The ground-state spin of Fe₁₆ as a Möbius ladder with 8 rungs

All 16 sites are Fe³⁺ (s = 5/2). H = Σ J Sᵢ·Sⱼ over 24 bonds (model values, cm⁻¹):
J = 20 on 1–2, 1–16, 2–3, 3–4, 4–5, 5–6, 6–7, 7–8, 8–9, 9–10, 10–11, 11–12, 12–13, 13–14, 14–15, 15–16
J = 10 on 1–9, 2–10, 3–11, 4–12, 5–13, 6–14, 7–15, 8–16
Without diagonalizing, which total spin from 0 to 40 has the least energy E(S)? M is the total Sᶻ.

Bounds are rounded outwards (lower ones down, upper ones up) unless marked “about”. Differences and the percentage come from the printed bounds.

Lieb–Mattis fails on the loop 1–2–3–4–5–6–7–8–9–1, with its 9 antiferromagnetic bonds. A best collinear state turns 2, 4, 6, 8, 9, 11, 13, 15 down and frustrates 1–16, 8–9, for an energy −2500 + 2×250 = −2000 and |M| = 0. A matrix-product state certifies E(0) ≤ −2632.6. Any sector with a lower bound above that is out.

Split H − 90M into solvable pieces and their symmetry images, whose minima add up to a lower bound. S(A) sums the spins on the sites A, and a ⊗ b → c gives the sizes of two spins and of their sum. M′ is a piece's own M:
  15 S₁·S₂ − 30M′ is least at 5/2 ⊗ 5/2 → 1: 15×(−7.75) − 30×1 = −146.25 [16 images]
  5 S(1,8)·S(9,16) − 15M′ is least at 5 ⊗ 5 → 2: 5×(−27) − 15×2 = −165 [8 images]
Bonds in several pieces get their full J: 15 + 5 = 20 on 1–2; 2×5 = 10 on 1–9 (and bonds equivalent by symmetry). The pieces' fields total 2×30 + 2×15 = 90 on every site. The sum is −16×146.25 − 8×165 = −3660, so at M = S, E(S) ≥ −3660 + 90S. That reaches −2632.6 at S ≈ 11.42, and excludes S ≥ 12.

A moment bound minimizes ⟨H⟩ requiring only ⟨O†O⟩ ≥ 0 for spin polynomials O of a given degree (at degree 3, scalars and vectors on connected sites), and that S² acts as S(S+1) in the moments used. Optimality adds two facts about a sector's lowest state: ⟨[H, Sᵢ·Sⱼ×Sₖ]⟩ = 0, and ⟨[O, [H, O]]⟩ ≥ 0 for O = Σ c Sᵢ·Sⱼ. Certified bounds on E(S) (costs are for S = 0), with a dash where one wasn't run:
S | multiplets | degree 1 (8 moments, <0.1 s) ≥ | degree 2 (284, 0.5 s) ≥ | + optimality (284, 0.9 s) ≥ | + degree 3 (926, 6 s) ≥ | trial ≤
0 | 1.7×10⁹ | −3286.9 | −2657.8 | −2651.0 | −2636.4 | −2632.6
1 | 4.9×10⁹ | −3280.9 | −2651.9 | −2645.0 | −2630.7 | −2621.9
2 | 7.9×10⁹ | −3268.7 | −2639.9 | −2632.9 | −2618.8 | –
3 | 1.0×10¹⁰ | −3250.6 | −2621.6 | – | – | –
4 | 1.2×10¹⁰ | −3226.3 | −2597.1 | – | – | –
5 | 1.4×10¹⁰ | −3196.0 | −2566.2 | – | – | –
6 | 1.4×10¹⁰ | −3159.7 | −2529.0 | – | – | –
7 | 1.4×10¹⁰ | −3117.2 | −2485.4 | – | – | –
8 | 1.4×10¹⁰ | −3068.8 | −2435.3 | – | – | –
9 | 1.3×10¹⁰ | −3014.2 | −2378.8 | – | – | –
10 | 1.1×10¹⁰ | −2953.6 | −2315.8 | – | – | –
11 | 1.0×10¹⁰ | −2887.0 | −2246.3 | – | – | –
The spins not listed are already excluded.

Degree 1 removes none; degree 2 removes S = 3 to 11; optimality removes none; degree 3 removes S = 1 and 2. E(0) is enclosed to 3.8 cm⁻¹ (0.14% of 2632.6). So the ground state has S = 0, as the collinear state suggests. The lowest level of another spin lies between −2630.7 + 2632.6 = 1.9 and −2621.9 + 2636.4 = 14.5 cm⁻¹ higher. In H − hM, no higher spin crosses before h = 1.9 cm⁻¹, about 2.0 T at g = 2 (0.9337 cm⁻¹ per tesla).

Uncertified, symmetrized ⟨Sᵢ·Sⱼ⟩ at S = 0 in the last relaxation (trial state in brackets), for one bond of each symmetry class: −6.62 (−6.60) on 1–2, −6.48 (−6.49) on 1–9.